Shooting with a truncated series for a quadratic-plus-sextic potential in two dimensions

(a) A particle in two dimensions has H = −∇² + V with V = r⁶/20 + 9r² (ħ²/2m = 1). E₀ is its lowest energy. Enclose E₀ with a few terms of a Taylor series.
(b) As in (a), with V = r⁶/2 + 9r².
(c) As in (a), with V = r⁶ + 9r².

(a) The ground state has no node, so work among radial states. Here ∇²ψ = ψ″ + ψ′/r, with weight r.

Solve (H − E)Pφ = 0 by a series P = Σcₙrⁿ with c₀ = 1, and cut it off, leaving (H − E)Pφ = Rφ. If P > 0 and R ≥ 0, Barta's inequality gives E₀ ≥ E. If R ≤ 0 up to a first zero of P, then Pφ cut off there is a trial state, and E₀ ≤ E.

With E = 6 and φ = e^(−3r²/2), n²cₙ = (6n − 12)cₙ₋₂ + (1/20)cₙ₋₈. So c₂ = 0/4 = 0 and c₄ = 0/16 = 0. Stopping there,
  P = 1 > 0
  R = r⁶/20 ≥ 0
so E₀ ≥ 6.

With E = 61/10 and φ = e^(−3r²/2), n²cₙ = (6n − 121/10)cₙ₋₂ + (1/20)cₙ₋₈. So c₂ = (−1/10)/4 = −1/40 and c₄ = (−119/400)/16 = −119/6400. Stopping there,
  P(3) = 1 − 9/40 − 9639/6400 < 0
  −R = 119r¹⁰/128000 + r⁸/800 − r⁶/20 + 28441r⁴/64000 = r⁴(r² − 4)²(119r²/128000 + 139/16000) + 37r⁶/8000 + 3909r⁴/12800 ≥ 0 up to r = 3
so E₀ ≤ 61/10 = 6.1.

So 6.000 ≤ E₀ ≤ 6.100, a gap of 1.7% of the zero-point energy. Numerically (uncertified) E₀ ≈ 6.0110. On the same scale the lower bound misses it by 0.18%, and the upper by 1.5%.

(b) With E = 6 and φ = e^(−3r²/2), n²cₙ = (6n − 12)cₙ₋₂ + (1/2)cₙ₋₈. So c₂ = 0/4 = 0 and c₄ = 0/16 = 0. Stopping there,
  P = 1 > 0
  R = r⁶/2 ≥ 0
so E₀ ≥ 6.

With E = 31/5 and φ = e^(−5r²/4), n²cₙ = (5n − 56/5)cₙ₋₂ + (11/4)cₙ₋₄ + (1/2)cₙ₋₈. So c₂ = (−6/5)/4 = −3/10 and c₄ = (−66/25 + 11/4)/16 = 11/1600. Stopping there,
  P(2) = 1 − 6/5 + 11/100 < 0
  −R = −11r¹⁰/3200 + 3r⁸/20 − 3321r⁶/6400 + 2783r⁴/4000 = r⁴(r² − 2)²(109/800 − 11r²/3200) + 51r⁶/1280 + 603r⁴/4000 ≥ 0 up to r = 2
so E₀ ≤ 31/5 = 6.2.

So 6.000 ≤ E₀ ≤ 6.200, a gap of 3.3% of the zero-point energy. Numerically (uncertified) E₀ ≈ 6.1002. On the same scale the lower bound misses it by 1.6%, and the upper by 1.6%.

(c) With E = 6 and φ = e^(−3r²/2), n²cₙ = (6n − 12)cₙ₋₂ + cₙ₋₈. So c₂ = 0/4 = 0 and c₄ = 0/16 = 0. Stopping there,
  P = 1 > 0
  R = r⁶ ≥ 0
so E₀ ≥ 6.

With E = 25/4 and φ = e^(−5r²/4), n²cₙ = (5n − 45/4)cₙ₋₂ + (11/4)cₙ₋₄ + cₙ₋₈. So c₂ = (−5/4)/4 = −5/16 and c₄ = (−175/64 + 11/4)/16 = 1/1024. Stopping there,
  P(2) = 1 − 5/4 + 1/64 < 0
  −R = −r¹⁰/1024 + 5r⁸/16 − 4107r⁶/4096 + 3445r⁴/4096 = r⁴(r² − 5/3)²(463/1536 − r²/1024) + r⁸/128 + 59r⁶/12288 + 415r⁴/110592 ≥ 0 up to r = 2
so E₀ ≤ 25/4 = 6.25.

So 6.000 ≤ E₀ ≤ 6.250, a gap of 4.0% of the zero-point energy. Numerically (uncertified) E₀ ≈ 6.1856. On the same scale the lower bound misses it by 3.0%, and the upper by 1.0%.